Raising a lower bound with batches of operators: 9 electrons in 8 orbitals of the radical anion of acetone

C₃H₆O⁻, the radical anion of acetone (SMILES CC(C)=O, with its heavy atoms numbered from the left). Bond lengths in Å: C2–O 1.31; C1–H7, C3–H10 1.11; C3–H9 1.09. We keep 9 electrons in 8 localized ROHF/cc-pVDZ orbitals of the doublet, and freeze the other 24. Filled in the mean field: 1 = σ(C3–H9), 2 = σ(C1–H7), 3 = σ(C3–H10), 4 = π(C2–O). Half filled: 5 = π*(C2–O). Empty: 6 = σ*(C1–H7), 7 = σ*(C3–H10), 8 = σ*(C3–H9).

Let a_p and b_p remove an up and a down electron from orbital p, and E_pq = a_p†a_q + b_p†b_q. Then H = Σ h_pq E_pq + ½ Σ (pq|rs) (E_pq E_rs − δ_qr E_ps) is defined by these rounded integrals, with h_pq = h_qp and (pq|rs) = (qp|rs) = (rs|pq). Any others are set to zero. That can drop small repulsion integrals, apart from their mean field, which we add to h. With that and the rounding, this H is only a model of the active space. Energies are in millihartree.
h11 = −2909, h22 = −2477, h33 = −2942, h44 = −2401, h55 = −2176, h66 = −1639, h77 = −2134, h88 = −2082, h12 = 7, h13 = −142, h14 = −5, h15 = 12, h17 = −56, h18 = −264, h23 = −16, h24 = 20, h25 = 60, h26 = −60, h27 = −12, h34 = 20, h35 = 39, h36 = −12, h37 = −233, h38 = −56, h45 = −77, h46 = 5, h47 = 5, h56 = −51, h57 = 10, h58 = −4, h67 = −28, h68 = −4, h78 = −39
(11|11) = 686, (11|22) = 157, (11|33) = 398, (11|44) = 217, (11|55) = 241, (11|66) = 160, (11|77) = 418, (11|88) = 628, (22|22) = 670, (22|33) = 197, (22|44) = 204, (22|55) = 244, (22|66) = 607, (22|77) = 194, (22|88) = 165, (33|33) = 670, (33|44) = 204, (33|55) = 244, (33|66) = 194, (33|77) = 607, (33|88) = 412, (44|44) = 580, (44|55) = 429, (44|66) = 215, (44|77) = 215, (44|88) = 216, (55|55) = 452, (55|66) = 258, (55|77) = 258, (55|88) = 244, (66|66) = 603, (66|77) = 194, (66|88) = 167, (77|77) = 603, (77|88) = 435, (88|88) = 628
(13|13) = 16, (17|17) = 21, (18|18) = 152, (25|25) = 11, (26|26) = 145, (35|35) = 11, (37|37) = 145, (38|38) = 19, (45|45) = 119, (56|56) = 19, (57|57) = 19, (78|78) = 23
(11|13) = 20, (11|15) = −14, (11|25) = −10, (11|37) = 95, (11|38) = 28, (11|45) = 22, (11|56) = 18, (11|57) = −12, (11|78) = 10, (22|18) = 22, (22|24) = 16, (22|25) = 32, (22|27) = 12, (22|45) = 30, (22|46) = −10, (22|56) = −50, (22|57) = 12, (33|13) = 20, (33|17) = 28, (33|18) = 91, (33|34) = 16, (33|35) = 32, (33|36) = 12, (33|45) = 30, (33|47) = −10, (33|56) = 12, (33|57) = −50, (33|78) = 11, (44|18) = 13, (44|25) = −22, (44|26) = 17, (44|35) = −22, (44|37) = 17, (44|45) = −109, (44|56) = 43, (44|57) = 43, (44|67) = 10, (55|18) = 28, (55|24) = −10, (55|25) = −28, (55|26) = 22, (55|34) = −10, (55|35) = −28, (55|37) = 22, (55|45) = 24, (55|46) = 15, (55|47) = 15, (55|56) = 44, (55|57) = 44, (55|67) = 11, (55|78) = −11, (66|18) = 22, (66|24) = 12, (66|25) = 25, (66|26) = 17, (66|27) = 10, (66|45) = 33, (66|56) = −44, (66|57) = 15, (77|13) = 14, (77|17) = 19, (77|18) = 103, (77|34) = 12, (77|35) = 25, (77|36) = 10, (77|37) = 17, (77|45) = 33, (77|56) = 15, (77|57) = −44, (88|13) = 13, (88|15) = −11, (88|25) = −10, (88|37) = 104, (88|38) = 20, (88|45) = 24, (88|56) = 17, (88|57) = −14, (88|58) = 10
(13|17) = 16, (13|38) = 15, (13|78) = 15, (17|38) = 14, (17|78) = 19, (18|37) = 41, (18|45) = 10, (25|26) = −23, (25|56) = −10, (26|56) = 16, (35|37) = −23, (35|57) = −10, (37|57) = 16, (38|78) = 18, (45|46) = 18, (45|47) = 18

E₀ is the lowest energy of this finite-basis H for 9 electrons with total spin 1/2. ⟨H⟩ is linear in the moments γ_pq = ⟨E_pq⟩ and Γ(pq|rs) = ⟨E_pq E_rs⟩ − δ_qr γ_ps, the spin-free one- and two-electron reduced density matrices (RDMs). As H is real, we can take the state to be real, with γ_pq = γ_qp and Γ(pq|rs) = Γ(rs|pq) = Γ(qp|sr). Minimizing ⟨H⟩ over all values of the moments that meet a chosen set of necessary conditions is a semidefinite program, and gives a lower bound (the variational 2-RDM method, or bootstrap).

Our operators are the excitations E_pq, the triplet excitations M_pq = √6 b_p†a_q, the singlet pairs S_pq = b_q a_p + b_p a_q, the triplet pairs T_pq = √6 a_q a_p, the hole pairs S† and T†, and c_p = √2 a_p and c†. The square roots only clear fractions. Averaging a state over all directions of its spin leaves γ and Γ unchanged, so we always do so, for trial states too. Then γ and Γ determine the averages of our operators' products.

The N-representability conditions that we impose are:
- Sum rules, two for the number of electrons and one for the total spin: Σ γ_pp = 9, Σ_r Γ(pq|rr) = 8γ_pq and Σ Γ(pq|qp) = −24.
- Box bounds: 0 ≤ γ_pp ≤ 2, 0 ≤ Γ(pp|qq) ≤ 4, and any other γ is within ±1 and Γ within ±2.
- ⟨A†A⟩ ≥ 0 for each single operator A above.
- The square O†O has ⟨O†O⟩ ≥ 0 for every real combination O of the operators in a chosen basis, so that their moment matrix ⟨A†B⟩ is positive semidefinite. It has a block for each type of operator, and the constant 1 counts as type E. Complete blocks give the P (S, T), Q (S†, T†) and G (E, M) conditions.

This H is small enough to diagonalize, so we do that first. To make a trial state, we take the main kets of the exact lowest state, and optimize and round their amplitudes. This trial state, which we don't normalize, gives an upper bound. In its kets, pq creates the singlet pair a_p†b_q† + a_q†b_p†, pp creates a_p†b_p†, and a lone p creates a_p†.
ψ = 500|11 22 33 44 5⟩ − 44|11 33 44 66 5⟩ − 44|22 33 44 88 5⟩ − 43|11 22 44 77 5⟩ − 10|18 22 37 44 5⟩ − 9|11 22 44 55 7⟩ − 9|11 33 44 55 6⟩ + 7|11 22 33 55 6⟩ + 7|11 22 33 55 7⟩ − 7|11 22 44 57 3⟩ + 7|11 22 44 77 3⟩ + 7|11 33 44 66 2⟩ − 6|17 22 38 44 5⟩ − 5|11 33 44 56 2⟩ − 4|11 22 44 88 5⟩ + 4|11 44 66 77 5⟩ + 4|18 22 33 55 4⟩ − 4|22 33 44 77 5⟩ + 4|22 44 77 88 5⟩ + 4|33 44 66 88 5⟩ − 3|11 22 37 44 5⟩ − 2|13 22 44 88 5⟩
Its energy is U ≈ −13420.630, and its correlation energy, counted from its first ket, is 44. The orbitals hold 1.98, 1.98, 1.98, 2.00, 1.00, 0.02, 0.02 and 0.02 electrons. By the gap we mean U minus the lower bound, and by a gain or loss a rise or fall of the lower bound. We also solve with complete blocks beforehand, and use that bound and E₀ to judge our progress and decide when to stop.

We start from 28 operators, and add 76 by a quick search that, after each solve, takes the candidate with the highest estimated gain per operator. That gives this basis:
Complete blocks: T†
Block E: E11, E15, E18, E25, E26, E27, E32, E34, E37, E44, E45, E52, E54, E55, E56, E57, E62, E65, E66, E67, E73, E88
Block M: M22, M25, M27, M37, M42, M45, M56, M57, M65, M66, M67, M75
Block S: S13, S17, S18, S22, S37, S38, S57, S58, S66, S77, S78, S88
Block S†: all but S12†, S14†, S16†, S22†, S23†, S27†, S28†, S38†, S48†, S58†, S66†, S67†, S68† and S78†
Block T: T17, T35, T37, T38, T56, T57, T58, T78
The bound is then −13582.5.

For a large molecule, one solve for each operator is too slow, so here we add batches of up to 10. A candidate is an operator or small group that would give its block a negative eigenvalue at the minimizer, and its square is that of the lowest eigenvector. In each round we shortlist up to 80 candidates, by cheap estimates that use ψ. Choices are made before rounding, and ties or very near ties are broken arbitrarily. Gains, losses and computed bounds follow from the rounded gaps, so a very small gain or loss shows as zero. Moments, matrix entries, weights and other diagnostics are each rounded from unrounded values, so they can disagree in the last digits, or show as zero when small. Numbers are computed in floating point unless they are called proved. Proved bounds are rounded outwards, and the windows between them come from the printed numbers, as do percentages. By the minimizer we mean the optimal moments, taken near their analytic centre if they aren't unique.

If a square averages to −v at the minimizer, forcing it up to zero should raise the bound by about kv²/2, where k is its stiffness. A new operator often gains more than that, since it allows other squares too. One extra solve gives the stiffness of every square: 1/k = gᵀ(∇²Φ)⁻¹g, where g is the gradient of that average with respect to the independent moments, and Φ = −μ Σ log det is the interior-point solver's barrier, summed over the blocks and scalar inequalities, at the central path's point with μ = gap/200.

Candidates can overlap, if they push the minimizer the same way. With C_ij = g_iᵀ(∇²Φ)⁻¹g_j, the overlap of two is C_ij/√(C_ii C_jj), and a batch's joint estimate is the maximum of w·v − wᵀCw/2 over weights w ≥ 0. We fill batches in several ways: by violation per operator, by estimate per operator, by whatever adds most to the joint estimate per operator, and by estimate within each of the two most promising blocks, if that gives a full batch that is new. To offset the factors √6, we divide the violations in blocks M, T and T† by 3 before comparing them. We then solve again for each batch and keep the best. The gains of single candidates and pairs are shown only for comparison, and the pairs are mostly those with the lowest and highest overlaps.

The dual solution is a certificate: it writes ⟨H⟩ as the bound plus nonnegative terms, such as weighted squares. A term's slack is its value in ψ, so the slacks add up to the gap and show where the bound, or ψ, falls short. In a tight certificate, an operator's square can therefore have a large weight only if the operator nearly annihilates ψ. A certificate's split into squares isn't unique, so squares that we quote in different places can come from different splits.

Round 1. The gap is 161.9.
The candidates in any of the batches:
add | lowest eigenvector of the enlarged matrix | eigenvalue −v | eigenvector's square in ψ | k | kv²/2 | gain
1 | 0.3 E37 + 0.3 E67 − 0.3 E15 − 0.7 + … | −0.11 | 0.037 | 760 | 4.6 | 20.8
E22 | 0.6 E22 − 0.4 E11 + 0.3 E15 − 0.3 E37 + … | −0.68 | 0.063 | 11 | 2.5 | 59.7
E33 | 0.6 E33 + 0.5 E18 − 0.3 E44 − 0.2 E55 + … | −0.47 | 0.040 | 14 | 1.5 | 36.1
E42 | 0.7 E42 − 0.7 E32 − 0.2 E37 + 0.1 E66 + … | −0.53 | 0.018 | 10 | 1.4 | 4.7
E43 | 0.7 E43 − 0.5 E26 + 0.4 E67 − 0.1 E37 + … | −0.26 | 0.028 | 27 | 0.9 | 2.7
E53 | 0.8 E57 − 0.3 E53 − 0.2 E56 − 0.2 E18 + … | −0.12 | 0.13 | 88 | 0.6 | 2.5
E58 | 0.7 E58 − 0.7 E56 + 0.08 E18 − 0.07 E55 + … | −1.0 | 0.04 | 0.90 | 0.5 | 0.0
E68 | 0.8 E68 − 0.5 E66 − 0.2 E88 − 0.1 E11 + … | −1.5 | 0.17 | 0.67 | 0.8 | 0.1
E77 | 0.7 E77 − 0.4 E67 + 0.3 E34 − 0.3 E66 + … | −0.38 | 0.049 | 29 | 2.1 | 17.5
E81 | 0.8 E18 + 0.3 E81 + 0.3 E45 + 0.3 E37 + … | −0.20 | 0.19 | 75 | 1.5 | 12.8
E86 | 0.8 E86 − 0.6 E88 − 0.2 E66 − 0.2 E11 + … | −1.5 | 0.18 | 0.63 | 0.7 | 0.0
E87 | 0.7 E87 − 0.6 E67 + 0.4 E27 − 0.1 E55 + … | −0.83 | 0.016 | 0.57 | 0.2 | 1.2
M32 | 0.7 M42 + 0.6 M32 − 0.3 M22 − 0.2 M25 + … | −0.85 | 0.035 | 0.73 | 0.3 | 2.3
M43 | 0.7 M43 + 0.6 M22 + 0.2 M37 + 0.1 M27 + … | −1.2 | 0.01 | 2.3 | 1.7 | 4.2
S33 | S77 + 0.2 S33 + 0.2 S88 − 0.1 S57 + … | −0.17 | 0.074 | 120 | 1.7 | 10.2
S55 | 0.7 S66 + 0.5 S55 + 0.4 S77 + 0.2 S22 + … | −0.29 | 0.049 | 10 | 0.4 | 3.1
S56 | 0.7 S56 − 0.5 S88 − 0.5 S58 − 0.2 S66 + … | −0.84 | 0.035 | 0.45 | 0.2 | 8.8
S68 | 0.7 S68 − 0.5 S66 − 0.5 S88 − 0.1 S58 + … | −1.5 | 0.01 | 0.17 | 0.2 | 0.0
S12† | 0.7 S12† + 0.6 S25† − 0.3 S15† − 0.2 S11† + … | −0.71 | 0.032 | 1.1 | 0.3 | 0.8
S23† | 0.7 S23† − 0.5 S24† − 0.3 S46† − 0.2 S35† + … | −1.2 | 0.02 | 2.7 | 1.9 | 6.4
S38† | 0.7 S38† + 0.6 S13† + 0.4 S36† + 0.04 S35† + … | −0.88 | 0.015 | 0.78 | 0.3 | 33.3
T36 | 0.7 T38 − 0.7 T36 + 0.06 T78 − 0.06 T58 + … | −2.2 | 0.06 | 3.4 | 8.2 | 5.0
c6, c8 | 0.7 c8 − 0.7 c6 | −0.61 | 0.017 | 35 | 6.5 | 3.6
Some pairs of them:
one | other | overlap | gain from both
E22 | E33 | −0.71 | 93.4
E22 | S55 | −0.02 | 62.1
E58 | S56 | 0.90 | 14.2
T36 | c6, c8 | 0.88 | 5.0
The batches:
filled by | candidates | sum of estimates | joint estimate | gain
most violated | E86; S68; E68; S23†; E58; S38†; S56; E87; T36; S12† | 13.3 | 11 | 57.9
highest estimates | T36; 1; c6, c8; E22; E77; S23†; S33; M43; E33 | 30.7 | 27 | 119.7
best joint estimate | T36; 1; S23†; E22; E33; E81; S33; M32; E77; S55 | 24.7 | 31 | 133.7
block E only | 1; E22; E77; E33; E81; E42; E43; E68; E86; E53 | 16.6 | 19 | 131.0
We keep the constant, E22, E33, E77, E81, M32, S33, S55, S23† and T36. The sum E22 + E66 counts the electrons in σ(C1–H7) and σ*(C1–H7) together, and that number fluctuates much less than its parts: its variance is 0.00070 in ψ, against 0.032 for E22 alone. The new certificate has E22 in the square of E22 + 0.76 E66 + 0.2 E25 − 2.79 + …, with weight 275, and its cross terms with E22 supply 109 of the coefficient 120 of γ25 in ⟨H⟩.

Round 2. The gap is 28.20.
Slack in each block or other part of the certificate, leaving out any that rounds to zero: single operators 2.5, E 5.5, M 3.7, S 5.3, S† 5.9, T 1.9, T† 3.4.
The candidates in any of the batches:
add | eigenvector | −v | in ψ | k | kv²/2 | gain
E43 | 0.6 E67 + 0.6 E43 − 0.3 E11 + 0.2 E55 + … | −0.012 | 0.010 | 160 | 0.01 | 0.18
E47 | 0.7 E47 − 0.6 E67 + 0.3 E55 − 0.1 E22 + … | −0.32 | 0.014 | 0.22 | 0.01 | 2.39
E53 | 0.9 E57 + 0.3 E26 − 0.2 E66 − 0.2 E53 + … | −0.034 | 0.048 | 440 | 0.25 | 1.00
E63 | 0.9 E27 + 0.4 E57 − 0.2 E25 − 0.1 E63 + … | −0.033 | 0.044 | 31 | 0.02 | 0.11
E68 | 0.7 E68 + 0.5 E57 − 0.4 E77 + 0.1 E88 + … | −2.1 | 0.02 | 0.084 | 0.19 | 0.01
E75 | 0.6 E37 + 0.5 E67 − 0.4 E45 + 0.2 E75 + … | −0.041 | 0.047 | 320 | 0.27 | 1.53
E76 | 0.7 E76 + 0.5 E57 − 0.4 E37 + 0.1 E18 + … | −0.14 | 0.014 | 29 | 0.28 | 0.47
E78 | 0.7 E56 − 0.7 E78 − 0.03 E54 + … | −1.6 | 0.01 | 0.086 | 0.11 | 0.16
E86 | 0.7 E86 − 0.7 E77 + 0.2 E66 + 0.1 E88 + … | −1.4 | 0.03 | 0.082 | 0.08 | 0.00
E87 | 0.7 E87 + 0.5 E67 − 0.4 E65 − 0.05 E27 + … | −1.9 | 0.18 | 0.084 | 0.15 | 0.28
M33 | 0.7 M33 − 0.5 M66 − 0.2 M56 + 0.2 M45 + … | −0.028 | 0.011 | 400 | 0.16 | 0.31
M34 | 0.7 M45 + 0.5 M66 − 0.3 M34 + 0.2 M25 + … | −0.0087 | 0.027 | 710 | 0.03 | 0.16
M35 | 0.7 M35 − 0.4 M66 − 0.4 M67 − 0.3 M45 + … | −0.10 | 0.069 | 26 | 0.13 | 0.69
M43 | 0.6 M37 − 0.5 M67 − 0.5 M43 + 0.4 M66 + … | −0.020 | 0.037 | 130 | 0.03 | 0.14
M44 | 0.6 M44 + 0.6 M45 + 0.4 M67 + 0.3 M42 + … | −0.019 | 0.028 | 300 | 0.05 | 0.42
M52 | 0.9 M25 − 0.3 M56 + 0.2 M42 − 0.1 M52 + … | −0.029 | 0.052 | 150 | 0.06 | 0.17
M55 | 0.9 M37 − 0.2 M45 + 0.2 M57 + 0.1 M55 + … | −0.044 | 0.12 | 190 | 0.18 | 0.43
M68 | 0.7 M68 + 0.6 M57 − 0.3 M66 − 0.2 M22 + … | −1.9 | 0.04 | 0.014 | 0.03 | 0.00
M73 | 0.8 M37 + 0.4 M57 − 0.3 M67 − 0.1 M73 + … | −0.11 | 0.054 | 67 | 0.41 | 1.36
M76 | 0.7 M76 − 0.6 M57 + 0.4 M37 + 0.1 M45 + … | −0.38 | 0.042 | 3.9 | 0.28 | 0.30
M78 | 0.7 M78 − 0.7 M56 − 0.06 M75 + … | −1.6 | 0.05 | 0.015 | 0.02 | 0.65
M81 | 0.9 M37 + 0.3 M57 + 0.2 M45 − 0.1 M81 + … | −0.060 | 0.15 | 38 | 0.07 | 0.19
M87 | 0.8 M87 + 0.6 M67 − 0.3 M65 + 0.07 M45 + … | −1.6 | 0.25 | 0.017 | 0.02 | 0.00
S11 | 0.9 S88 + 0.3 S77 + 0.2 S57 + 0.1 S11 + … | −0.047 | 0.015 | 52 | 0.06 | 1.09
S56 | 0.7 S56 + 0.6 S88 + 0.3 S58 + 0.2 S77 + … | −0.70 | 0.017 | 0.10 | 0.02 | 0.57
S68 | 0.7 S68 + 0.5 S66 + 0.5 S88 + 0.05 S22 + … | −0.78 | 0.009 | 0.028 | 0.01 | 0.00
T45 | 0.8 T57 + 0.5 T56 + 0.2 T17 − 0.1 T45 + … | −0.035 | 0.066 | 190 | 0.12 | 0.30
T67 | 0.7 T67 − 0.5 T58 + 0.5 T78 + … | −4.2 | 0.01 | 0.053 | 0.47 | 0.08
Some pairs of them:
one | other | overlap | gain from both
E68 | M87 | 0.80 | 0.02
E76 | M76 | 0.84 | 0.50
M68 | M76 | 0.00 | 0.30
M68 | M78 | −0.71 | 0.66
The batches:
filled by | candidates | sum of estimates | joint estimate | gain
most violated | E68; E87; E78; T67; E86; S68; S56; M68; M78; M87 | 1.10 | 0.48 | 1.87
highest estimates | T67; M73; M76; E76; E75; E53; E68; M55; M33; E87 | 2.64 | 1.4 | 4.77
best joint estimate | T67; M73; E53; E75; T45; M44; M33; S11; M52; E76 | 2.13 | 1.7 | 5.83
block E only | E76; E75; E53; E68; E87; E78; E86; E63; E43; E47 | 1.37 | 1.0 | 5.43
block M only | M73; M76; M55; M33; M35; M81; M52; M44; M43; M34 | 1.40 | 0.87 | 7.20
We keep M33, M34, M35, M43, M44, M52, M55, M73, M76 and M81. The new certificate has M81 in the square of M37 + 0.47 M33 − 0.1 M73 − 0.05 M81 + …, with weight 86, and its cross terms with M81 supply 19 of the coefficient 28 of Γ(17|38) in ⟨H⟩.

Round 3. The gap is 21.00.
Slack by part: single operators 0.9, E 4.9, M 4.8, S 2.8, S† 3.6, T 1.6, T† 2.4.
Terms with most slack, taking at most one from each block: the square of M45 + 0.36 M37 + 0.33 M44 − 0.27 M25 + … with weight 50 has 2.4; the square of S33† + 0.91 S11† − 0.59 S44† − 0.33 S45† + … with weight 53 has 1.4.
The candidates in any of the batches:
add | eigenvector | −v | in ψ | k | kv²/2 | gain
E23 | 0.7 E23 + 0.7 E32 − 0.03 E88 + 0.03 E18 + … | −1.0 | 0.02 | 0.22 | 0.11 | 0.09
E53 | 0.6 E26 − 0.5 E37 − 0.4 E57 + 0.1 E53 + … | −0.0095 | 0.012 | 650 | 0.03 | 0.30
E58 | 0.7 E58 − 0.7 E67 − 0.2 E66 + 0.1 E56 + … | −1.0 | 0.02 | 0.067 | 0.03 | 0.19
E68 | 0.7 E68 − 0.7 E77 + 0.1 E88 + 0.1 E66 + … | −2.1 | 0.03 | 0.060 | 0.13 | 0.01
E74 | 0.6 E55 + 0.5 E25 + 0.3 E45 + 0.1 E74 + … | −0.018 | 0.028 | 84 | 0.01 | 0.36
E75 | 0.9 E45 − 0.3 E37 + 0.2 E18 − 0.1 E75 + … | −0.015 | 0.021 | 1500 | 0.17 | 0.52
E76 | 0.7 E76 + 0.7 E18 + 0.08 E55 + 0.08 E67 + … | −0.066 | 0.010 | 12 | 0.03 | 0.26
E78 | 0.8 E78 + 0.5 E65 − 0.2 E25 + 0.1 E66 + … | −0.54 | 0.27 | 0.081 | 0.01 | 0.13
E86 | 0.7 E86 − 0.7 E77 + 0.1 E66 + 0.1 E88 + … | −2.1 | 0.03 | 0.062 | 0.14 | 0.02
E87 | 0.7 E87 + 0.6 E67 + 0.3 E56 + … | −2.2 | 0.02 | 0.059 | 0.14 | 0.17
M18 | 0.7 M18 + 0.5 M56 − 0.4 M76 − 0.1 M67 + … | −0.94 | 0.049 | 0.46 | 0.20 | 2.18
M23 | 0.7 M23 − 0.7 M32 + … | −3.0 | 0.05 | 0.024 | 0.11 | 0.05
M77 | 0.7 M77 + 0.6 M45 − 0.1 M66 + 0.1 M57 + … | −0.088 | 0.013 | 7.8 | 0.03 | 0.18
S11 | 0.9 S88 + 0.2 S77 − 0.1 S55 + 0.1 S11 + … | −0.045 | 0.015 | 43 | 0.04 | 1.35
S15 | 0.7 S58 − 0.4 S88 + 0.4 S18 − 0.3 S15 + … | −0.079 | 0.093 | 22 | 0.07 | 0.18
S56 | 0.7 S56 + 0.6 S88 + 0.3 S58 + … | −1.0 | 0.02 | 0.078 | 0.04 | 0.36
S68 | 0.7 S68 + 0.4 S78 + 0.4 S66 + 0.4 S88 + … | −1.5 | 0.01 | 0.027 | 0.03 | 0.01
S22† | 0.7 S22† + 0.7 S33† + 0.09 S13† − 0.04 S18† + … | −2.0 | 0.02 | 0.053 | 0.11 | 0.38
T15 | 0.7 T58 − 0.6 T57 + 0.3 T56 − 0.1 T15 + … | −0.029 | 0.054 | 100 | 0.04 | 0.11
T16 | 0.7 T16 − 0.6 T58 + 0.4 T78 − 0.09 T56 + … | −0.37 | 0.034 | 1.4 | 0.10 | 0.08
T18 | 0.7 T18 − 0.6 T78 − 0.3 T38 − 0.2 T57 + … | −0.055 | 0.0075 | 7.3 | 0.01 | 0.38
T26 | 0.7 T26 − 0.7 T58 + 0.3 T57 + 0.1 T78 + … | −0.051 | 0.015 | 15 | 0.02 | 0.06
T28 | 0.7 T28 + 0.7 T58 − 0.3 T57 + … | −0.30 | 0.037 | 1.1 | 0.05 | 0.00
T45 | 0.8 T57 + 0.6 T56 − 0.1 T45 + 0.1 T78 + … | −0.050 | 0.075 | 200 | 0.25 | 0.49
T46 | 0.7 T46 + 0.6 T58 − 0.4 T78 + 0.2 T56 + … | −0.13 | 0.033 | 1.0 | 0.01 | 0.02
T48 | 0.7 T48 + 0.6 T58 + 0.3 T78 + 0.1 T38 + … | −0.26 | 0.036 | 0.66 | 0.02 | 0.01
T67 | 0.7 T78 + 0.7 T67 + … | −4.0 | <0.01 | 0.036 | 0.29 | 0.14
T68 | 0.7 T68 + 0.6 T57 − 0.3 T78 + 0.2 T56 + … | −2.1 | 0.01 | 0.045 | 0.10 | 0.01
Some pairs of them:
one | other | overlap | gain from both
E23 | M23 | 1.00 | 0.11
E58 | E75 | 0.00 | 0.73
E76 | T16 | −0.22 | 0.52
M23 | S22† | 0.99 | 0.44
The batches:
filled by | candidates | sum of estimates | joint estimate | gain
most violated | E87; E86; E68; S22†; S68; T67; E23; M23; S56; E58 | 1.13 | 0.48 | 1.49
highest estimates | T67; T45; M18; E75; E87; E86; E68; S22†; E23; M23 | 1.65 | 0.92 | 4.07
best joint estimate | T67; T45; M18; T68; S22†; E75; S15; T28; M77; S11 | 1.31 | 1.2 | 4.82
block T only | T67; T45; T68; T16; T28; T15; T48; T26; T18; T46 | 0.89 | 0.84 | 2.13
block E only | E75; E87; E86; E68; E23; E58; E53; E76; E74; E78 | 0.80 | 0.68 | 1.87
We keep E75, M18, M77, S11, S15, S22†, T28, T45, T67 and T68.

Round 4. The gap is 16.18.
The candidates in any of the batches:
add | eigenvector | −v | in ψ | k | kv²/2 | gain
E31 | 0.7 E18 − 0.7 E31 + 0.1 E45 + 0.07 E81 + … | −0.070 | 0.0090 | 25 | 0.06 | 0.19
E35 | 0.6 E45 + 0.4 E35 + 0.3 E66 − 0.2 E37 + … | −0.0055 | 0.010 | 1300 | 0.02 | 0.13
E36 | 0.7 E36 + 0.5 E55 − 0.3 E88 − 0.2 E66 + … | −0.060 | 0.0046 | 3.6 | 0.01 | 0.11
E43 | 0.6 E43 − 0.5 E18 − 0.3 E67 − 0.3 E88 + … | −0.010 | 0.011 | 250 | 0.01 | 0.10
E47 | 0.7 E47 + 0.4 E55 + 0.3 E67 − 0.3 E66 + … | −0.19 | 0.010 | 0.20 | <0.01 | 2.04
E51 | 0.7 E18 + 0.4 E26 − 0.3 E37 − 0.08 E51 + … | −0.0061 | 0.0095 | 380 | 0.01 | 0.11
E53 | 0.6 E57 + 0.5 E37 − 0.5 E26 − 0.09 E53 + … | −0.0074 | 0.010 | 920 | 0.03 | 0.48
E58, E86 | 0.7 E86 + 0.7 E58 − 0.1 E56 − 0.06 E66 + … | −0.44 | 0.016 | 0.40 | 0.04 | 0.37
E72 | 0.7 E45 + 0.5 E18 + 0.2 E37 − 0.04 E72 + … | −0.0027 | 0.010 | 1400 | 0.01 | 0.06
E76 | 0.7 E18 + 0.7 E76 − 0.08 E45 + 0.06 E81 + … | −0.10 | 0.008 | 8.6 | 0.04 | 0.08
M15 | 0.7 M15 − 0.5 M25 − 0.3 M66 + 0.2 M45 + … | −0.19 | 0.064 | 0.85 | 0.02 | 0.32
M17 | 0.7 M17 − 0.4 M66 − 0.4 M44 − 0.4 M22 + … | −0.19 | 0.006 | 0.19 | <0.01 | 0.12
M31 | 0.7 M18 + 0.7 M31 − 0.1 M66 − 0.1 M22 + … | −0.22 | 0.023 | 6.4 | 0.15 | 0.21
M51 | 0.6 M18 − 0.5 M56 + 0.4 M25 + 0.09 M51 + … | −0.023 | 0.041 | 26 | 0.01 | 0.10
M53 | 0.8 M37 − 0.5 M18 − 0.3 M56 + 0.06 M53 + … | −0.0075 | 0.011 | 1100 | 0.03 | 0.29
M54 | 0.6 M25 − 0.4 M57 − 0.3 M27 + 0.04 M54 + … | −0.0038 | 0.027 | 440 | <0.01 | 0.04
M58, M86 | 0.7 M58 − 0.7 M86 − 0.08 M56 + 0.04 M66 + … | −1.3 | 0.04 | 0.055 | 0.05 | 0.18
M62 | 0.9 M37 + 0.4 M25 − 0.2 M45 + 0.04 M62 + … | −0.011 | 0.021 | 50 | <0.01 | 0.05
M88 | 0.7 M88 + 0.6 M45 + 0.2 M56 + 0.2 M32 + … | −0.15 | 0.015 | 0.25 | <0.01 | 0.63
S36 | 0.7 S88 − 0.7 S36 + 0.2 S66 + 0.06 S11 + … | −0.20 | 0.011 | 0.31 | 0.01 | 0.05
S56 | 0.7 S56 + 0.7 S88 + 0.06 S15 + 0.04 S11 + … | −0.85 | 0.010 | 0.15 | 0.05 | 0.33
S14† | 0.7 S14† − 0.3 S18† − 0.3 S17† − 0.3 S46† + … | −0.20 | 0.002 | 0.025 | <0.01 | 0.01
S38† | 0.7 S38† − 0.6 S11† − 0.4 S34† − 0.2 S33† + … | −0.19 | 0.009 | 0.083 | <0.01 | 0.39
S48† | 0.7 S48† − 0.7 S44† + 0.09 S47† − 0.08 S56† + … | −0.21 | 0.013 | 0.013 | <0.01 | 0.00
T18 | 0.7 T18 + 0.6 T68 + 0.3 T28 − 0.2 T78 + … | −0.21 | 0.007 | 3.3 | 0.07 | 0.67
T46 | 0.7 T46 − 0.7 T68 + 0.2 T67 − 0.1 T57 + … | −0.26 | 0.025 | 0.64 | 0.02 | 0.02
c1†, c2†, c4† | 0.7 c2† − 0.7 c1† − 0.3 c4† | −0.016 | 0.016 | 870 | 0.11 | 0.12
Some pairs of them:
one | other | overlap | gain from both
E36 | S36 | −0.31 | 0.14
E58, E86 | M58, M86 | 0.83 | 0.57
E58, E86 | S14† | 0.00 | 0.37
M58, M86 | S56 | 0.90 | 0.56
The batches:
filled by | candidates | sum of estimates | joint estimate | gain
most violated | S56; E58, E86; S48†; M58, M86; S14†; S36; E47; S38† | 0.15 | 0.07 | 3.38
highest estimates | M31; T18; E31; S56; E76; c1†, c2†, c4†; M53; E53 | 0.54 | 0.49 | 1.92
best joint estimate | M31; T18; S56; E31; E76; M53; c1†, c2†, c4†; T46 | 0.53 | 0.49 | 1.64
block M only | M31; M53; M58, M86; M15; M51; M17; M54; M62; M88 | 0.26 | 0.26 | 1.71
block E only | E31; E76; E53; E35; E58, E86; E43; E51; E36; E72 | 0.23 | 0.20 | 1.56
We keep E47, E58, E86, M58, M86, S36, S56, S14†, S38† and S48†. Since E86 takes an electron from the nearly empty σ*(C1–H7), it nearly annihilates ψ, and its square averages to only 0.016 there. The new certificate has E86 in the square of E86 + 0.28 E58 + 0.27 E37 + 0.97 + …, with weight 3.9.

Round 5. The gap is 12.80.
Terms with most slack: the square of M45 − 0.56 M25 − 0.54 M66 + 0.53 M44 + … with weight 32 has 1.1; the square of S44† + 0.75 S45† − 0.56 S33† − 0.26 S25† + … with weight 56 has 0.9; the square of E26 − 0.61 E45 − 0.39 E77 + 1.17 + … with weight 99 has 0.9.
The off-diagonal moments that lower the minimizer's energy most, relative to ψ, are Γ(46|55) = −0.14 (0.00 in ψ; coefficient 30 in ⟨H⟩, counting every term with this moment), Γ(26|26) = −0.203 (−0.174 in ψ; coefficient 145 in ⟨H⟩) and Γ(18|37) = −0.10 (−0.05 in ψ; coefficient 82 in ⟨H⟩).
The candidates in any of the batches:
add | eigenvector | −v | in ψ | k | kv²/2 | gain
E23 | 0.6 E23 + 0.5 E18 − 0.3 E37 − 0.3 E67 + … | −0.016 | 0.010 | 10 | <0.01 | 0.08
E35 | 0.7 E35 + 0.4 E26 + 0.4 E18 − 0.2 E55 + … | −0.015 | 0.013 | 270 | 0.03 | 0.15
E43 | 0.6 E43 + 0.4 E26 + 0.4 E86 + 0.3 E45 + … | −0.0076 | 0.0070 | 540 | 0.02 | 0.07
E46 | 0.7 E46 − 0.6 E86 + 0.3 E55 + 0.1 E58 + … | −0.27 | 0.008 | 0.12 | <0.01 | 2.02
E48 | 0.7 E48 − 0.4 E22 − 0.3 E67 + 0.2 E66 + … | −0.16 | 0.021 | 0.11 | <0.01 | 0.02
E53 | 0.8 E26 + 0.4 E18 − 0.3 E57 + 0.2 E53 + … | −0.023 | 0.021 | 57 | 0.02 | 0.44
E63 | 0.7 E27 + 0.5 E45 + 0.3 E25 − 0.09 E63 + … | −0.016 | 0.021 | 13 | <0.01 | 0.06
E64 | 0.6 E67 + 0.5 E55 + 0.3 E45 + 0.08 E64 + … | −0.012 | 0.022 | 22 | <0.01 | 0.11
E68 | 0.7 E68 − 0.6 E47 + 0.2 E37 − 0.1 E18 + … | −0.11 | 0.011 | 0.074 | <0.01 | 0.05
E76 | 0.7 E18 + 0.7 E76 − 0.07 E86 + 0.06 E81 + … | −0.093 | 0.0084 | 10 | 0.04 | 0.07
E85 | 0.8 E45 + 0.3 E37 − 0.3 E86 − 0.1 E85 + … | −0.016 | 0.024 | 190 | 0.02 | 0.25
E87 | 0.7 E87 − 0.6 E47 + 0.3 E26 + 0.1 E27 + … | −0.13 | 0.009 | 0.081 | <0.01 | 0.07
M48 | 0.7 M48 + 0.5 M66 + 0.4 M22 + 0.3 M77 + … | −0.59 | 0.004 | 0.084 | 0.01 | 0.01
S25 | 0.7 S56 − 0.5 S66 − 0.4 S88 − 0.09 S25 + … | −0.0082 | 0.012 | 210 | 0.01 | 0.22
S35 | 0.7 S88 + 0.4 S78 + 0.4 S57 − 0.2 S35 + … | −0.032 | 0.029 | 170 | 0.09 | 0.37
S47 | 0.7 S78 − 0.7 S47 + 0.1 S88 + 0.05 S13 + … | −0.16 | 0.010 | 0.025 | <0.01 | 0.01
S48 | 0.7 S48 + 0.6 S88 + 0.2 S78 + 0.2 S57 + … | −0.14 | 0.011 | 1.5 | 0.01 | 0.02
S12† | 0.7 S12† − 0.5 S11† − 0.5 S22† − 0.2 S26† + … | −0.16 | 0.009 | 0.020 | <0.01 | 0.00
S16† | 0.7 S16† − 0.5 S11† − 0.3 S14† − 0.3 S26† + … | −0.12 | 0.010 | 0.016 | <0.01 | 0.00
S28† | 0.7 S28† − 0.7 S24† − 0.2 S18† − 0.1 S14† + … | −0.24 | 0.009 | 0.024 | <0.01 | 0.00
T18 | 0.7 T18 − 0.5 T78 + 0.4 T28 + 0.2 T68 + … | −0.13 | 0.012 | 12 | 0.10 | 0.49
T46 | 0.7 T46 − 0.7 T68 + 0.2 T67 − 0.1 T78 + … | −0.28 | 0.027 | 0.64 | 0.03 | 0.01
T48 | 0.7 T48 + 0.6 T67 − 0.2 T56 + 0.2 T58 + … | −0.19 | 0.030 | 0.59 | 0.01 | 0.00
c1†, c2† | 0.7 c2† − 0.7 c1† | −0.014 | 0.017 | 770 | 0.08 | 0.07
Some pairs of them:
one | other | overlap | gain from both
E46 | E48 | −0.73 | 2.03
E46 | M48 | 0.65 | 2.02
E63 | T18 | 0.01 | 0.56
E87 | S47 | 0.79 | 0.08
The batches:
filled by | candidates | sum of estimates | joint estimate | gain
most violated | E46; S28†; M48; S12†; E48; S47; S48; E87; S16†; E68 | 0.02 | 0.04 | 2.21
highest estimates | T18; S35; E76; c1†, c2†; E35; T46; E85; E43; E53 | 0.43 | 0.35 | 1.71
best joint estimate | T18; S35; E76; E35; T46; c1†, c2†; T48; E85; S25 | 0.41 | 0.36 | 1.62
block E only | E76; E35; E85; E43; E53; E46; E63; E64; E23; E48 | 0.13 | 0.13 | 3.12
We keep E23, E35, E43, E46, E48, E53, E63, E64, E76 and E85.

Round 6. The gap is 9.68.
Slack by part: single operators 0.4, E 2.9, M 1.9, S 1.6, S† 1.7, T 0.4, T† 0.8.
The candidates in any of the batches:
add | eigenvector | −v | in ψ | k | kv²/2 | gain
E13 | 0.7 E86 − 0.7 E13 + 0.04 E23 + … | −0.54 | 0.017 | 0.079 | 0.01 | 0.19
E16 | 0.7 E16 + 0.5 E55 + 0.2 E76 − 0.2 E11 + … | −0.22 | 0.005 | 0.28 | 0.01 | 0.16
E31, E68 | 0.7 E68 − 0.7 E31 + 0.06 E47 − 0.04 E48 + … | −0.54 | 0.017 | 0.079 | 0.01 | 0.05
E36 | 0.7 E18 − 0.7 E36 + 0.04 E81 + 0.04 E11 + … | −0.53 | 0.002 | 0.080 | 0.01 | 0.03
E51 | 0.6 E56 − 0.6 E37 + 0.2 E46 − 0.09 E51 + … | −0.0081 | 0.019 | 300 | 0.01 | 0.08
M13 | 0.7 M86 + 0.7 M13 + … | −1.6 | 0.05 | 0.0087 | 0.01 | 0.02
M36 | 0.7 M36 + 0.7 M18 − 0.09 M81 + 0.04 M86 + … | −1.7 | 0.01 | 0.0086 | 0.01 | 0.01
M51 | 0.6 M56 − 0.5 M25 − 0.4 M18 − 0.06 M51 + … | −0.0071 | 0.036 | 22 | <0.01 | 0.01
S16 | 0.7 S16 − 0.7 S38 − 0.08 S66 + … | −1.1 | 0.02 | 0.020 | 0.01 | 0.01
S25 | 0.8 S56 + 0.4 S58 + 0.3 S78 − 0.1 S25 + … | −0.018 | 0.026 | 150 | 0.02 | 0.15
S35 | 0.6 S58 − 0.6 S88 − 0.4 S57 + 0.2 S35 + … | −0.033 | 0.035 | 49 | 0.03 | 0.20
S12† | 0.7 S12† − 0.4 S11† − 0.4 S22† − 0.3 S26† + … | −0.17 | 0.007 | 0.014 | <0.01 | 0.01
S16† | 0.7 S16† − 0.7 S38† − 0.1 S11† − 0.05 S13† + … | −1.1 | 0.02 | 0.019 | 0.01 | 0.01
S66† | S22† + 0.1 S15† − 0.1 S45† + 0.1 S66† + … | −0.034 | 0.0019 | 1300 | 0.75 | 1.20
S78† | 0.8 S13† + 0.3 S48† − 0.3 S34† + 0.09 S78† + … | −0.016 | 0.010 | 110 | 0.01 | 0.34
T15 | 0.9 T56 + 0.3 T28 + 0.2 T36 − 0.09 T15 + … | −0.021 | 0.051 | 110 | 0.02 | 0.04
T18 | 0.7 T18 − 0.4 T78 + 0.4 T28 + 0.2 T68 + … | −0.12 | 0.011 | 12 | 0.09 | 0.46
T27 | 0.7 T27 − 0.7 T58 + 0.2 T17 + 0.09 T78 + … | −0.22 | 0.039 | 0.74 | 0.02 | 0.09
c1†, c2† | 0.7 c2† − 0.7 c1† | −0.012 | 0.017 | 1100 | 0.08 | 0.09
Some pairs of them:
one | other | overlap | gain from both
E13 | M13 | 1.00 | 0.21
E36 | M13 | 1.00 | 0.05
E51 | M51 | −0.60 | 0.09
M13 | c1†, c2† | 0.00 | 0.11
The batches:
filled by | candidates | sum of estimates | joint estimate | gain
most violated | S16†; S16; M36; E13; E36; M13; E31, E68; E16; S12† | 0.08 | 0.02 | 0.56
highest estimates | S66†; T18; c1†, c2†; S35; S25; T15; T27; S78†; M36 | 1.03 | 0.91 | 2.24
best joint estimate | S66†; T18; S35; E51; M51; S78†; T27; M36; c1†, c2† | 1.00 | 0.93 | 2.15
We keep M36, S25, S35, S66†, S78†, T15, T18, T27, c1† and c2†. Since M36 takes an electron from the nearly empty σ*(C1–H7), it nearly annihilates ψ, and its square averages to only 0.0004 there. The new certificate has M36 in the square of M77 + 0.73 M33 + 0.26 M44 − 0.25 M36 + …, with weight 14, and its cross terms with M36 supply −16 of the coefficient −24 of γ36 in ⟨H⟩.

Round 7. The gap is 7.44.
Terms with most slack: the square of M22 + 0.91 M37 + 0.87 M66 + 0.27 M25 + … with weight 42 has 0.6; the square of S78 + 0.91 S38 + 0.87 S17 − 0.59 S37 + … with weight 19 has 0.5.
The candidates in any of the batches:
add | eigenvector | −v | in ψ | k | kv²/2 | gain
E12 | 0.7 E12 + 0.6 E86 + 0.3 E18 + 0.08 E15 + … | −0.032 | 0.015 | 0.25 | <0.01 | 0.00
E16 | 0.7 E16 + 0.5 E56 + 0.3 E55 − 0.2 E76 + … | −0.030 | 0.0059 | 0.14 | <0.01 | 0.00
E28 | 0.7 E28 + 0.5 E23 − 0.4 E66 + 0.1 E67 + … | −0.077 | 0.011 | 0.29 | <0.01 | 0.01
E36 | 0.7 E18 + 0.7 E36 − 0.07 E11 − 0.07 E56 + … | −0.033 | 0.0008 | 9.4 | 0.01 | 0.02
E38 | 0.7 E38 − 0.5 E55 + 0.4 E22 − 0.1 E25 + … | −0.085 | 0.011 | 4.6 | 0.02 | 0.06
E51 | 0.7 E37 − 0.5 E18 − 0.3 E46 + 0.03 E51 + … | −0.00066 | 0.0020 | 10000 | <0.01 | 0.01
E68 | 0.7 E68 + 0.7 E48 + 0.2 E47 + 0.2 E37 + … | −0.048 | 0.0090 | 0.41 | <0.01 | 0.01
E72 | 0.7 E18 − 0.6 E46 − 0.2 E45 − 0.02 E72 + … | −0.00079 | 0.0016 | 4400 | <0.01 | 0.00
E83 | 0.5 E45 + 0.4 E55 − 0.3 E22 − 0.06 E83 + … | −0.0054 | 0.014 | 31 | <0.01 | 0.05
E84 | 0.9 E86 − 0.3 E18 − 0.3 E37 + 0.023 E84 + … | −0.0010 | 0.014 | 570 | <0.01 | 0.01
M11 | 0.8 M11 + 0.4 M76 + 0.4 M67 − 0.1 M66 + … | −0.13 | 0.021 | 1.3 | 0.01 | 0.31
M23 | 0.6 M18 − 0.5 M58 − 0.4 M57 − 0.2 M23 + … | −0.0034 | 0.017 | 120 | <0.01 | 0.01
M26 | 0.7 M26 + 0.6 M86 − 0.4 M18 − 0.09 M58 + … | −0.10 | 0.054 | 0.69 | <0.01 | 0.11
M38 | 0.7 M22 − 0.7 M38 + 0.03 M32 + … | −0.17 | 0.003 | 1.5 | 0.02 | 0.03
M46 | 0.7 M18 + 0.6 M46 + 0.2 M33 − 0.2 M56 + … | −0.010 | 0.0037 | 21 | <0.01 | 0.01
M47 | 0.7 M47 − 0.6 M58 − 0.3 M57 − 0.2 M22 + … | −0.035 | 0.012 | 7.8 | <0.01 | 0.01
M53 | 0.5 M58 + 0.5 M37 + 0.5 M57 + 0.05 M53 + … | −0.0077 | 0.020 | 630 | 0.02 | 0.16
M54 | 0.9 M44 + 0.3 M18 + 0.3 M45 − 0.015 M54 + … | −0.00062 | 0.0031 | 4000 | <0.01 | 0.01
M72 | M18 − 0.2 M37 − 0.1 M77 + 0.021 M72 + … | −0.0025 | 0.0060 | 820 | <0.01 | 0.00
M88 | 0.8 M88 + 0.4 M32 − 0.2 M66 + 0.2 M56 + … | −0.060 | 0.013 | 0.67 | <0.01 | 0.30
S16 | 0.7 S16 − 0.6 S17 + 0.3 S56 − 0.2 S66 + … | −0.058 | 0.016 | 0.11 | <0.01 | 0.00
S12† | 0.7 S12† + 0.5 S18† + 0.2 S24† − 0.2 S25† + … | −0.034 | 0.0039 | 0.014 | <0.01 | 0.00
S16† | 0.7 S16† − 0.6 S17† − 0.2 S11† − 0.2 S13† + … | −0.054 | 0.016 | 0.070 | <0.01 | 0.00
S28† | 0.7 S28† + 0.6 S23† + 0.3 S22† − 0.1 S38† + … | −0.13 | 0.009 | 0.045 | <0.01 | 0.02
S58† | 0.6 S33† + 0.5 S34† + 0.3 S35† − 0.1 S58† + … | −0.012 | 0.015 | 99 | 0.01 | 0.05
T25 | 0.8 T56 + 0.4 T57 − 0.3 T58 − 0.04 T25 + … | −0.0041 | 0.032 | 490 | <0.01 | 0.01
Some pairs of them:
one | other | overlap | gain from both
E12 | S12† | 0.86 | 0.01
E12 | T25 | 0.01 | 0.01
E38 | E83 | 0.77 | 0.13
S16 | S16† | −0.31 | 0.00
The batches:
filled by | candidates | sum of estimates | joint estimate | gain
most violated | S28†; E38; E28; S16; M38; S16†; E68; M11; M26; S12† | 0.05 | 0.04 | 0.49
highest estimates | M38; M53; E38; M11; S58†; E36; M47; T25; M26; M72 | 0.09 | 0.05 | 0.66
best joint estimate | M38; M11; S58†; M47; M88; T25; M72; M53; M26; E51 | 0.06 | 0.06 | 1.07
block M only | M38; M53; M11; M47; M26; M72; M88; M46; M54; M23 | 0.05 | 0.05 | 1.06
block E only | E38; E36; E51; E72; E28; E68; E83; E84; E12; E16 | 0.03 | 0.03 | 0.22
We keep E51, M11, M26, M38, M47, M53, M72, M88, S58† and T25.

Round 8. The gap is 6.37.
Off the diagonal, the energy is lowered most by Γ(25|56) = 0.12 (0.01 in ψ; coefficient −20 in ⟨H⟩), Γ(44|56) = −0.029 (−0.004 in ψ; coefficient 86 in ⟨H⟩) and Γ(18|18) = −0.188 (−0.174 in ψ; coefficient 152 in ⟨H⟩).
The candidates in any of the batches:
add | eigenvector | −v | in ψ | k | kv²/2 | gain
E13 | 0.7 E56 + 0.7 E13 − 0.04 E52 + … | −0.95 | 0.014 | 0.069 | 0.03 | 0.04
E16 | 0.7 E16 + 0.5 E56 + 0.5 E76 + 0.1 E55 + … | −0.045 | 0.0073 | 0.10 | <0.01 | 0.00
E24 | 0.7 E18 − 0.5 E37 + 0.5 E24 + 0.3 E45 + … | −0.0055 | 0.0043 | 12 | <0.01 | 0.03
E31 | 0.8 E31 + 0.5 E65 − 0.1 E25 + … | −0.58 | 0.28 | 0.087 | 0.01 | 0.05
E36 | 0.7 E15 + 0.7 E36 + … | −0.93 | 0.004 | 0.068 | 0.03 | 0.03
E38 | 0.7 E38 + 0.5 E25 − 0.4 E55 + 0.2 E22 + … | −0.022 | 0.0076 | 21 | 0.01 | 0.03
E72 | 0.7 E46 + 0.4 E56 − 0.3 E18 + 0.016 E72 + … | −0.00050 | 0.0049 | 5000 | <0.01 | 0.00
E74 | 0.7 E45 + 0.3 E27 + 0.3 E37 + 0.014 E74 + … | −0.00036 | 0.0026 | 2100 | <0.01 | 0.01
E83 | 0.6 E56 + 0.5 E46 + 0.3 E55 − 0.03 E83 + … | −0.0021 | 0.0088 | 560 | <0.01 | 0.03
E84 | 0.6 E37 + 0.5 E18 + 0.4 E46 − 0.014 E84 + … | −0.00041 | 0.0025 | 11000 | <0.01 | 0.01
M13 | 0.7 M56 − 0.7 M13 + … | −2.8 | 0.04 | 0.0076 | 0.03 | 0.02
M15 | 0.7 M36 − 0.7 M15 + … | −2.8 | 0.01 | 0.0076 | 0.03 | 0.00
M23 | 0.7 M18 − 0.5 M23 + 0.3 M58 − 0.3 M47 + … | −0.019 | 0.016 | 8.0 | <0.01 | 0.00
M24 | 0.8 M18 − 0.5 M24 + 0.2 M45 − 0.1 M37 + … | −0.017 | 0.013 | 3.2 | <0.01 | 0.04
M31 | 0.9 M31 − 0.5 M65 − 0.04 M25 + … | −1.7 | 0.84 | 0.010 | 0.01 | 0.01
M48 | 0.7 M48 − 0.4 M22 + 0.4 M37 + 0.2 M18 + … | −0.011 | 0.0040 | 5.5 | <0.01 | 0.00
M54 | 0.6 M47 + 0.5 M44 + 0.3 M45 − 0.022 M54 + … | −0.0012 | 0.0055 | 1600 | <0.01 | 0.01
M62 | 0.9 M26 + 0.2 M86 + 0.2 M58 − 0.08 M62 + … | −0.023 | 0.016 | 17 | <0.01 | 0.94
M68 | 0.6 M68 + 0.4 M37 − 0.4 M57 + 0.4 M27 + … | −0.048 | 0.028 | 0.24 | <0.01 | 0.00
M85 | 0.8 M36 − 0.5 M88 − 0.2 M86 + 0.03 M85 + … | −0.0021 | 0.010 | 140 | <0.01 | 0.01
S14 | 0.9 S88 + 0.2 S57 − 0.2 S58 − 0.017 S14 + … | −0.00056 | 0.0041 | 11000 | <0.01 | 0.01
S16 | 0.8 S16 + 0.6 S35 − 0.04 S57 + … | −1.5 | 0.38 | 0.018 | 0.02 | 0.00
S24 | 0.6 S66 + 0.4 S88 + 0.4 S77 + 0.015 S24 + … | −0.00041 | 0.0049 | 17000 | <0.01 | 0.01
S26 | 0.7 S26 − 0.4 S78 − 0.4 S58 + 0.3 S77 + … | −0.0041 | 0.0034 | 480 | <0.01 | 0.00
S34 | 0.6 S88 − 0.6 S77 + 0.4 S66 − 0.014 S34 + … | −0.00039 | 0.0021 | 18000 | <0.01 | 0.01
S46 | 0.8 S77 − 0.4 S66 − 0.3 S56 − 0.2 S46 + … | −0.00065 | 0.0048 | 6300 | <0.01 | 0.00
S67 | 0.7 S67 + 0.6 S58 − 0.4 S38 − 0.2 S17 + … | −0.034 | 0.0053 | 0.18 | <0.01 | 0.00
S16† | 0.7 S35† + 0.7 S16† + … | −1.9 | 0.01 | 0.017 | 0.03 | 0.00
T26 | 0.7 T26 + 0.6 T68 + 0.2 T78 + 0.2 T56 + … | −0.0072 | 0.0027 | 67 | <0.01 | 0.00
Some pairs of them:
one | other | overlap | gain from both
E38 | M23 | −0.63 | 0.04
M13 | S16† | 1.00 | 0.03
M15 | S16† | 1.00 | 0.01
M24 | S16† | 0.00 | 0.04
The batches:
filled by | candidates | sum of estimates | joint estimate | gain
most violated | S16†; S16; E13; M15; E36; M13; E31; M31; E16; S67 | 0.19 | 0.03 | 0.36
highest estimates | E13; M15; S16†; M13; E36; S16; E31; M31; E38; M62 | 0.20 | 0.04 | 1.32
best joint estimate | E13; E38; M23; M62; S26; S14; T26; S34; S46; S24 | 0.04 | 0.07 | 1.06
block M only | M15; M13; M31; M62; M23; M54; M24; M48; M85; M68 | 0.07 | 0.04 | 1.11
block E only | E13; E36; E31; E38; E83; E84; E72; E24; E74; E16 | 0.08 | 0.04 | 0.39
We keep E13, E31, E36, E38, M13, M15, M31, M62, S16 and S16†.

With 80 operators added, the bound is −13425.68 and the gap is 5.05. We stop here to keep the program small.

Gains from completing one block: E → 1.76; M → 0.28; S → 0.07; S† → 0.02; T → 0.02.
Completing every block, which gives all of P, Q and G, would leave a gap of 3.08. Adding the T1 and T2 conditions as well, ⟨O†O + OO†⟩ ≥ 0 for every cubic O, would leave 0.567.

The sum-of-squares certificate for the conditions that we chose, rounded to rational numbers and verified in exact arithmetic, proves E₀ ≥ −13425.69. These are some of its main squares:
weight | operator | slack
413 | E18 + 0.14 E77 + 0.13 E33 + 0.1 E37 + … | 0.2
353 | E66 + 0.99 E22 − 0.26 E56 − 2.7 + … | 0.1
324 | E77 + E33 + 0.45 E88 − 3.39 + … | 0.2
207 | E88 + 0.99 E11 + 0.25 E31 − 2.46 + … | 0.5
194 | M26 − 0.19 M22 − 0.09 M62 − 0.08 M25 + … | 0.1
123 | M37 − 0.15 M33 − 0.09 M73 − 0.09 M77 + … | 0.4
The sum E33 + E77 counts the electrons in σ(C3–H10) and σ*(C3–H10) together, and that number fluctuates much less than its parts: its variance is 0.0012 in ψ, against 0.032 for E77 alone.

With the trial state, we have proved −13425.69 ≤ E₀ ≤ −13420.62, a window of 5.07, or 12% of ψ's correlation energy. Our earlier diagonalization gave E₀ ≈ −13421.04, so the lower bound is off by 4.65 and the upper by 0.42.